A Schur complement for the quantum dimer model on a graph of twelve sites and 19 bonds

The bonds ⟨ij⟩ are 1–2, 2–3, 2–4, 3–5, 3–6, 3–7, 4–5, 4–8, 4–9, 5–10, 6–8, 6–11, 6–12, 7–8, 7–9, 7–11, 8–12, 9–11, 9–12. The states are the coverings of all sites by disjoint bonds. Each way of re-pairing two dimers has amplitude −t, and adds v to the energy of the covering that allows it. Enclose the lowest eigenvalue E₀ for
  (a) t = 2; v = −3
  (b) t = 1; v = 2
  (c) t = 2; v = 1
  (d) t = 1; v = −3

Bounds, including intermediate ones, are rounded outwards (lower ones down, upper ones up). Percentages come from the rounded numbers as printed.

(a) No off-diagonal element is positive, so by Perron–Frobenius some ground state is nonnegative and has every symmetry. Up to the site permutations (1 10)(2 5) and (3 4)(6 9)(7 8)(11 12), the amplitudes (with their weights) are ψ₁ on [1–2 3–6 4–8 5–10 7–11 9–12] (2), ψ₂ on [1–2 3–6 4–9 5–10 7–11 8–12] (1), ψ₃ on [1–2 3–7 4–8 5–10 6–11 9–12] (1), ψ₄ on [1–2 3–7 4–8 5–10 6–12 9–11] (1). The weight w counts the configurations that share an amplitude. H is symmetric for the squared norm Σ wψ², and ⟨H⟩ = Σ wψ(Hψ)/Σ wψ². On the amplitudes, H acts as
  (Hψ)₁ = −6ψ₁ − 2ψ₂ − 2ψ₃
  (Hψ)₂ = −4ψ₁ − 6ψ₂
  (Hψ)₃ = −4ψ₁ − 9ψ₃ − 2ψ₄
  (Hψ)₄ = −2ψ₃ − 3ψ₄

Single out ψ₃, which has the lowest diagonal entry. Call its index a, and write Hₐₖ for the coefficient of ψₖ in (Hψ)ₐ. The block Q of the other amplitudes has no positive off-diagonal element. So for any positive vector u, it exceeds the diagonal matrix of the ratios dₖ = (Qu)ₖ/uₖ by a sum of squares. Eliminating those amplitudes then proves H ≥ E, if E is below every dₖ and Σₖ HₐₖHₖₐ/(dₖ − E) ≤ Hₐₐ − E. With u = (1, …, 1) the ratios are −8, −10, −3, and E = −11.66 passes:
  8/(−8 + 11.66) + 4/(−3 + 11.66) ≤ 2.6477 ≤ −9 + 11.66 = 2.66.

With u = (4, 3, 2) the ratios are −15/2, −34/3, −3, and E = −11.49 passes:
  8/(−15/2 + 11.49) + 4/(−3 + 11.49) ≤ 2.4762 ≤ −9 + 11.49 = 2.49.

For an upper bound, ψ = (4, 3, 8, 2) has Hψ = (−46, −34, −92, −22) and ⟨H⟩ = (−368 − 102 − 736 − 44)/(32 + 9 + 64 + 4) = −1250/109 ≤ −11.4678. Second-order perturbation theory, Hₐₐ − Σₖ HₐₖHₖₐ/(Hₖₖ − Hₐₐ), gives −9 − 8/3 − 2/3 ≈ −12.333, provably too low.

Hence −11.49 ≤ E₀ ≤ −11.4678, a gap of 0.90% of the trial energy's depth below the best unsymmetrized configuration (at −9). Numerically (uncertified) E₀ ≈ −11.4691, so the lower bound has 94% of the slack.

(b) Now
  (Hψ)₁ = 4ψ₁ − ψ₂ − ψ₃
  (Hψ)₂ = −2ψ₁ + 4ψ₂
  (Hψ)₃ = −2ψ₁ + 6ψ₃ − ψ₄
  (Hψ)₄ = −ψ₃ + 2ψ₄

Single out ψ₄. With u = (1, …, 1) the ratios are 2, 2, 4, and E = 1.58 passes:
  1/(4 − 1.58) ≤ 0.4133 ≤ 2 − 1.58 = 0.42.

With u = (3, 3, 4) the ratios are 5/3, 2, 9/2, and E = 1.64 passes:
  1/(9/2 − 1.64) ≤ 0.3497 ≤ 2 − 1.64 = 0.36.

For an upper bound, ψ = (6, 5, 9, 26) has Hψ = (10, 8, 16, 43) and ⟨H⟩ = (120 + 40 + 144 + 1118)/(72 + 25 + 81 + 676) = 711/427 ≤ 1.6652. Second-order perturbation theory gives 2 − 1/4 = 1.75, provably too high.

Hence 1.64 ≤ E₀ ≤ 1.6652, a gap of 7.5% of the trial energy's depth below the best unsymmetrized configuration (at 2). Numerically E₀ ≈ 1.6647, so the lower bound has 98% of the slack.

(c) Now
  (Hψ)₁ = 2ψ₁ − 2ψ₂ − 2ψ₃
  (Hψ)₂ = −4ψ₁ + 2ψ₂
  (Hψ)₃ = −4ψ₁ + 3ψ₃ − 2ψ₄
  (Hψ)₄ = −2ψ₃ + ψ₄

Single out ψ₄. With u = (1, …, 1) the ratios are −2, −2, −1, and E = −2.24 passes:
  4/(−1 + 2.24) ≤ 3.2259 ≤ 1 + 2.24 = 3.24.

For an upper bound, ψ = (10, 10, 11, 7) has Hψ = (−22, −20, −21, −15) and ⟨H⟩ = (−440 − 200 − 231 − 105)/(200 + 100 + 121 + 49) = −488/235 ≤ −2.0765. Second-order perturbation theory gives 1 − 2 = −1, provably too high.

Hence −2.24 ≤ E₀ ≤ −2.0765, a gap of 5.3% of the trial energy's depth below the best unsymmetrized configuration (at 1). Numerically E₀ ≈ −2.0784, so the lower bound has 99% of the slack.

(d) Now
  (Hψ)₁ = −6ψ₁ − ψ₂ − ψ₃
  (Hψ)₂ = −2ψ₁ − 6ψ₂
  (Hψ)₃ = −2ψ₁ − 9ψ₃ − ψ₄
  (Hψ)₄ = −ψ₃ − 3ψ₄

Single out ψ₃. With u = (1, …, 1) the ratios are −7, −8, −3, and E = −9.85 passes:
  2/(−7 + 9.85) + 1/(−3 + 9.85) ≤ 0.8478 ≤ −9 + 9.85 = 0.85.

With u = (4, 3, 2) the ratios are −27/4, −26/3, −3, and E = −9.81 passes:
  2/(−27/4 + 9.81) + 1/(−3 + 9.81) ≤ 0.8005 ≤ −9 + 9.81 = 0.81.

For an upper bound, ψ = (4, 2, 13, 2) has Hψ = (−39, −20, −127, −19) and ⟨H⟩ = (−312 − 40 − 1651 − 38)/(32 + 4 + 169 + 4) = −2041/209 ≤ −9.7655. Second-order perturbation theory gives −9 − 2/3 − 1/6 ≈ −9.833, provably too low.

Hence −9.81 ≤ E₀ ≤ −9.7655, a gap of 5.8% of the trial energy's depth below the best unsymmetrized configuration (at −9). Numerically E₀ ≈ −9.7660, so the lower bound has 99% of the slack.